Borromean windows of AAABC and its parts, in Yukawa wells

Particles move in the three-dimensional continuum at zero total momentum, with H = Σkᵢpᵢ² + gΣxᵢⱼ v(rᵢⱼ), p = −i∇ and v(r) = −exp(−r)/r. Here k = ħ²/2m is 1 for A, 1/10 for B and 1 for C, and x is 0 for AA, 1 for AB, 1.8 for AC and 0.8 for BC. Like particles are bosons. For AAB, AAC, ABC, AAAB, AAAC, AABC and AAABC, numbered as written, bound the critical g above which H has negative spectrum. Which can be bound while none of their parts is?

Bounds are rounded outwards (lower ones down, upper ones up), which can only narrow a proved window. The table's ratios come from the printed bounds, and are also rounded outwards.

Counting nodes at zero energy shows that p² + gv first binds at g₀ ∈ [1.6798, 1.6799]. So a pair binds at g₀(kᵢ + kⱼ)/x, which is in [1.847, 1.848] for AB, [1.866, 1.867] for AC and [2.309, 2.310] for BC.
If the kinetic energy T is at least Σaᵢⱼpᵢⱼ², with each pᵢⱼ conjugate to rᵢⱼ, then H ≥ 0 for g ≤ g₀ min(a/x). The naive shares (kᵢ + kⱼ)/(number of bodies − 1) drop each pair's overall motion, and Hall and Post's (kᵢ + kⱼ)(mᵢ + mⱼ)/Σm do not. Better still, take a simplex with squared edges Dᵢⱼ, put (Dⱼₗ − Dᵢₗ)/2Dᵢⱼ of each spectator's pₗ into pᵢⱼ, match T whenever pᵢ = −pⱼ and the rest vanish, and tune D until a is nearly proportional to x. Shares and their equations are exact rationals, used unrounded, and decimals of a/x are rounded down. In the other direction, a trial state has negative energy above g = ⟨T⟩/⟨−Σxv⟩.

AAB. For AB, the naive a/x = 11/20 gives 0.923, and Hall and Post's 1.008 gives 1.693. Edges D₁₂ = 61 and D₁₃ = 32 give p₁₂ = (p₁ − p₂)/2 and p₁₃ = (p₁ − p₃)/2 − (29/64)p₂. Matching needs
a₁₂ + 1.8169 a₁₃ ≈ 2
(1/4) a₁₂ + 1.0022 a₁₃ ≈ 1.1
so T ≈ 0.01060 p₁₂² + 1.095 (p₁₃² + p₂₃²). Now a/x ≥ 1.094, and nothing binds up to 1.837. A Gaussian with ⟨r²⟩ ≈ (7.73, 4.05) has ⟨T⟩ ≤ 1.221 and ⟨Σxv⟩ ≤ −0.4102, so its energy is negative from g = 2.977.

AAC. For AC, the naive a/x = 5/9 gives 0.933, and Hall and Post's 20/27 gives 1.244. Edges D₁₂ = 38 and D₁₃ = 26 give p₁₂ = (p₁ − p₂)/2 and p₁₃ = (p₁ − p₃)/2 − (3/13)p₂. Matching needs
a₁₂ + (361/338) a₁₃ = 2
(1/4) a₁₂ + (725/676) a₁₃ = 2
so T = (4/363) p₁₂² + (676/363) (p₁₃² + p₂₃²). Now a/x ≥ 1.034, and nothing binds up to 1.736. A Gaussian with ⟨r²⟩ ≈ (5.93, 4.05) has ⟨T⟩ ≤ 2.075 and ⟨Σxv⟩ ≤ −0.7383, so its energy is negative from g = 2.811.

ABC. For AB, AC and BC, the naive a/x = (11/20, 5/9, 11/16) gives 0.923, and Hall and Post's (1.008, 5/27, 1.260) gives only 0.311. Edges D₁₂ = 31, D₁₃ = 45 and D₂₃ = 35 give p₁₂ = (p₁ − p₂)/2 − (5/31)p₃, p₁₃ = (p₁ − p₃)/2 + (2/45)p₂ and p₂₃ = (p₂ − p₃)/2 + (1/5)p₁. Matching needs
a₁₂ + 0.2075 a₁₃ + 0.09 a₂₃ ≈ 1.1
0.4373 a₁₂ + a₁₃ + 0.49 a₂₃ ≈ 2
0.1147 a₁₂ + 0.2964 a₁₃ + a₂₃ ≈ 1.1
so T ≈ 0.7611 p₁₂² + 1.370 p₁₃² + 0.6066 p₂₃². Now a/x ≥ (0.7611, 0.7610, 0.7582), and nothing binds up to 1.273. A Gaussian with ⟨r²⟩ ≈ (3.41, 4.80, 3.78) has ⟨T⟩ ≤ 1.507 and ⟨Σxv⟩ ≤ −0.7293, so its energy is negative from g = 2.067.

AAAB. For AB, the naive a/x = 11/30 gives 0.615, and Hall and Post's 0.9307 gives 1.563. Edges D₁₂ = 63 and D₁₄ = 33 give p₁₂ = (p₁ − p₂)/2 and p₁₄ = (p₁ − p₄)/2 − (5/11)(p₂ + p₃). Matching needs
(3/2) a₁₂ + (441/242) a₁₄ = 2
(1/2) a₁₂ + (243/242) a₁₄ = 11/10
so T = (1/160) (p₁₂² + p₁₃² + p₂₃²) + (1573/1440) (p₁₄² + p₂₄² + p₃₄²). Now a/x ≥ 1.092, and nothing binds up to 1.834. A Gaussian with ⟨r²⟩ ≈ (7.73, 4.05) has ⟨T⟩ ≤ 1.828 and ⟨Σxv⟩ ≤ −0.6153, so its energy is negative from g = 2.971.

AAAC. For AC, the naive a/x = 10/27 gives 0.622, and Hall and Post's 5/9 gives 0.933. Edges D₁₂ = 136 and D₁₄ = 91 give p₁₂ = (p₁ − p₂)/2 and p₁₄ = (p₁ − p₄)/2 − (45/182)(p₂ + p₃). Matching needs
(3/2) a₁₂ + 1.1168 a₁₄ ≈ 2
(1/2) a₁₂ + 1.1278 a₁₄ ≈ 2
so T ≈ 0.01939 (p₁₂² + p₁₃² + p₂₃²) + 1.765 (p₁₄² + p₂₄² + p₃₄²). Now a/x ≥ 0.9804, and nothing binds up to 1.646. A Gaussian with ⟨r²⟩ ≈ (6.07, 4.05) has ⟨T⟩ ≤ 2.965 and ⟨Σxv⟩ ≤ −1.107, so its energy is negative from g = 2.679.

AABC. For AB, AC and BC, the naive a/x = (11/30, 10/27, 11/24) gives 0.615, and Hall and Post's (0.9307, 0.1709, 1.163) gives only 0.287. Edges D₁₂ = 99, D₁₃ = 57, D₁₄ = 77 and D₃₄ = 49 give p₁₂ = (p₁ − p₂)/2, p₁₃ = (p₁ − p₃)/2 − (7/19)p₂ − (14/57)p₄, p₁₄ = (p₁ − p₄)/2 − (1/7)p₂ − (4/77)p₃ and p₃₄ = (p₃ − p₄)/2 + (10/49)(p₁ + p₂). Matching needs
a₁₂ + 1.5083 a₁₃ + (81/98) a₁₄ ≈ 2
(1/4) a₁₂ + 1.0173 a₁₃ + 0.3129 a₁₄ + 0.0876 a₃₄ ≈ 1.1
(1/4) a₁₂ + 0.5710 a₁₃ + 1.1276 a₁₄ + 0.4957 a₃₄ ≈ 2
0.1294 a₁₃ + 0.4015 a₁₄ + a₃₄ ≈ 1.1
so T ≈ 0.002914 p₁₂² + 0.6648 (p₁₃² + p₂₃²) + 1.203 (p₁₄² + p₂₄²) + 0.5310 p₃₄². Now a/x ≥ (0.6648, 0.6683, 0.6636), and nothing binds up to 1.114. A Gaussian with ⟨r²⟩ ≈ (6.21, 3.60, 4.81, 3.12) has ⟨T⟩ ≤ 2.341 and ⟨Σxv⟩ ≤ −1.292, so its energy is negative from g = 1.812.

AAABC. For AB, AC and BC, the naive a/x = (11/40, 5/18, 11/32) gives 0.461, and Hall and Post's (0.8642, 0.1587, 1.080) gives only 0.266. Edges D₁₂ = 161, D₁₄ = 91, D₁₅ = 119 and D₄₅ = 66 give p₁₂ = (p₁ − p₂)/2, p₁₄ = (p₁ − p₄)/2 − (5/13)(p₂ + p₃) − (53/182)p₅, p₁₅ = (p₁ − p₅)/2 − (3/17)(p₂ + p₃) − (25/238)p₄ and p₄₅ = (p₄ − p₅)/2 + (7/33)(p₁ + p₂ + p₃). Matching needs
(3/2) a₁₂ + 1.5651 a₁₄ + 0.9152 a₁₅ ≈ 2
(1/2) a₁₂ + 1.0266 a₁₄ + 0.3763 a₁₅ + 0.0829 a₄₅ ≈ 1.1
(1/2) a₁₂ + 0.6435 a₁₄ + 1.2093 a₁₅ + 0.5071 a₄₅ ≈ 2
0.1308 a₁₄ + 0.4680 a₁₅ + a₄₅ ≈ 1.1
so T ≈ 0.008808 (p₁₂² + p₁₃² + p₂₃²) + 0.6196 (p₁₄² + p₂₄² + p₃₄²) + 1.111 (p₁₅² + p₂₅² + p₃₅²) + 0.4989 p₄₅². Now a/x ≥ (0.6196, 0.6173, 0.6236), and nothing binds up to 1.036. A Gaussian with ⟨r²⟩ ≈ (6.47, 3.68, 4.78, 2.72) has ⟨T⟩ ≤ 3.128 and ⟨Σxv⟩ ≤ −1.852, so its energy is negative from g = 1.689.

Sums of correlated Gaussians (their number and time in brackets) give upper bounds. A cluster also has negative spectrum once any part of it does, which gives the better upper bound 1.848 for AAB (from AB) and 1.848 for AAAB (from AB). The last column is the critical g relative to the g at which one of the cluster's pairs first binds, so it is at most 1.
cluster | critical g ≥ | ≤, small basis | ≤, large basis | ratio
AAB | 1.837 | 1.857 (8, 0.1 s) | 1.851 (32, 1.7 s) | [0.994, 1.000]
AAC | 1.736 | 1.890 (8, 0.2 s) | 1.856 (32, 1.4 s) | [0.929, 0.995]
ABC | 1.273 | 1.605 (8, 0.2 s) | 1.556 (32, 0.8 s) | [0.688, 0.843]
AAAB | 1.834 | 1.874 (6, 0.4 s) | 1.853 (28, 5.5 s) | [0.992, 1.000]
AAAC | 1.646 | 1.877 (6, 0.2 s) | 1.835 (28, 2.8 s) | [0.881, 0.984]
AABC | 1.114 | 1.442 (10, 0.2 s) | 1.418 (48, 4.1 s) | [0.602, 0.768]
AAABC | 1.036 | 1.377 (6, 0.4 s) | 1.342 (28, 7.8 s) | [0.560, 0.727]
For AAB no window below the pair's 1.847 is proved. AAC is bound with no bound part for 1.856 < g ≤ 1.866. ABC is bound with no bound part for 1.556 < g ≤ 1.847. For AAAB no window below the pair's 1.847 is proved. AAAC has negative spectrum before any pair does, but AAC is only excluded up to 1.736, so which of them binds first is undecided. AABC has negative spectrum before any pair does, but ABC is only excluded up to 1.273, so which of them binds first is undecided. AAABC has negative spectrum before any pair does, but AABC is only excluded up to 1.114, so which of them binds first is undecided.